Three different atoms in a one-dimensional trap

Atoms A, B and C of masses 3, 1 and 1 move on a continuous line, each in a harmonic trap with ħ = ω = 1. Pairs repel by gδ(x − x′), with g(AB) = 0, g(AC) = 3 and g(BC) = 2. E is the second level of even parity of the internal motion, without the centre of mass's ½.

Bounds are rounded outwards (lower ones down, upper ones up). Gaps come from the printed numbers.

In mass-scaled coordinates this is a plane oscillator, where a pair of reduced mass μ makes a δ line of strength γ = g√μ: 3√(3/4) = 2.5981 for AC and 2√(1/2) = 1.4142 for BC. Each ordering fills a wedge of angle φ, with cos²φ = (3/4) × (3/4)/3² = 1/16 (75.52°) for BAC, cos²φ = (3/4) × (1/2)/1² = 3/8 (52.24°) for ABC and cos²φ = (3/4) × (1/2)/1² = 3/8 (52.24°) for ACB. Free levels are 1, 3, 3, 3, 5, 5, 5, 5, …, and hard cores on all three pairs give 1 + 180°/52.24° in ABC, so 3 ≤ E ≤ 4.446.

In the free states with (2, 0), (1, 1) and (0, 2) quanta along and across AB, √π V = 2.5981 × [[0.4434, −0.1391, 0.0879], [−0.1391, 45/256, 0.3102], [0.0879, 0.3102, 0.8809]] + 1.4142 × [[43/128, −0.0428, 45/128], [−0.0428, 45/64, −0.2995], [45/128, −0.2995, 59/128]] ≈ [[1.627, −0.422, 0.726], [−0.422, 1.451, 0.382], [0.726, 0.382, 2.941]], with eigenvalues 0.827, 1.910 and 3.282, so first order estimates 3 + 0.827/√π = 3.467.

Weinstein weakens each line by letting it act on only n Hermite modes. With G their free resolvent, each negative eigenvalue of 1/γ + G(ε) is a level lifted above ε. One mode for each line lifts this level by less than 0.01.

Rayleigh–Ritz with polynomials in each wedge's polar coordinates gives upper bounds. Gaps are relative to the shift from 3, about 0.423.
n | trial functions | lower | upper | gap | time
1 | 7 | 3.00 | 4.21 | 286% | 60 ms
2 | 19 | 3.422 | 3.443 | 5.0% | 70 ms
4 | 61 | 3.42329 | 3.42344 | 0.035% | 80 ms
8 | 127 | 3.423381 | 3.423417 | 0.0085% | 0.12 s
16 | 271 | 3.423404 | 3.423417 | 0.0031% | 0.22 s
32 | 433 | 3.4234122 | 3.4234162 | 0.00095% | 0.52 s
So 3.4234122 ≤ E ≤ 3.4234162. Eight modes give 3.000 without AC (whose trial ⟨V⟩ is 0.006) and 3.000 without BC (whose trial ⟨V⟩ is 0.282).

The same methods enclose the other low levels of this symmetry.
level | free | bounds (lower at n = 8) | all cores hard
lowest | 1 | [1.99783, 1.99834] | 1 + 180°/75.52° ≈ 3.383 in BAC
third | 3 | [3.60601, 3.60613] | 1 + 180°/52.24° ≈ 4.446 in ACB
fourth | 3 | [3.9215, 3.9227] | 3 + 180°/75.52° ≈ 5.383 in BAC
fifth | 5 | [5.054252, 5.054253] | 1 + 360°/75.52° ≈ 5.767 in BAC
sixth | 5 | [5.374089, 5.374188] | 3 + 180°/52.24° ≈ 6.446 in ABC

Scaling all couplings:
g(AC), g(BC) | lower at n = 16 | upper
0.3, 0.2 | 3.0474495 | 3.0474497
1.5, 1 | 3.2381139 | 3.2381203
6, 4 | 3.5972611 | 3.5972656
30, 20 | 3.7706210 | 3.7706216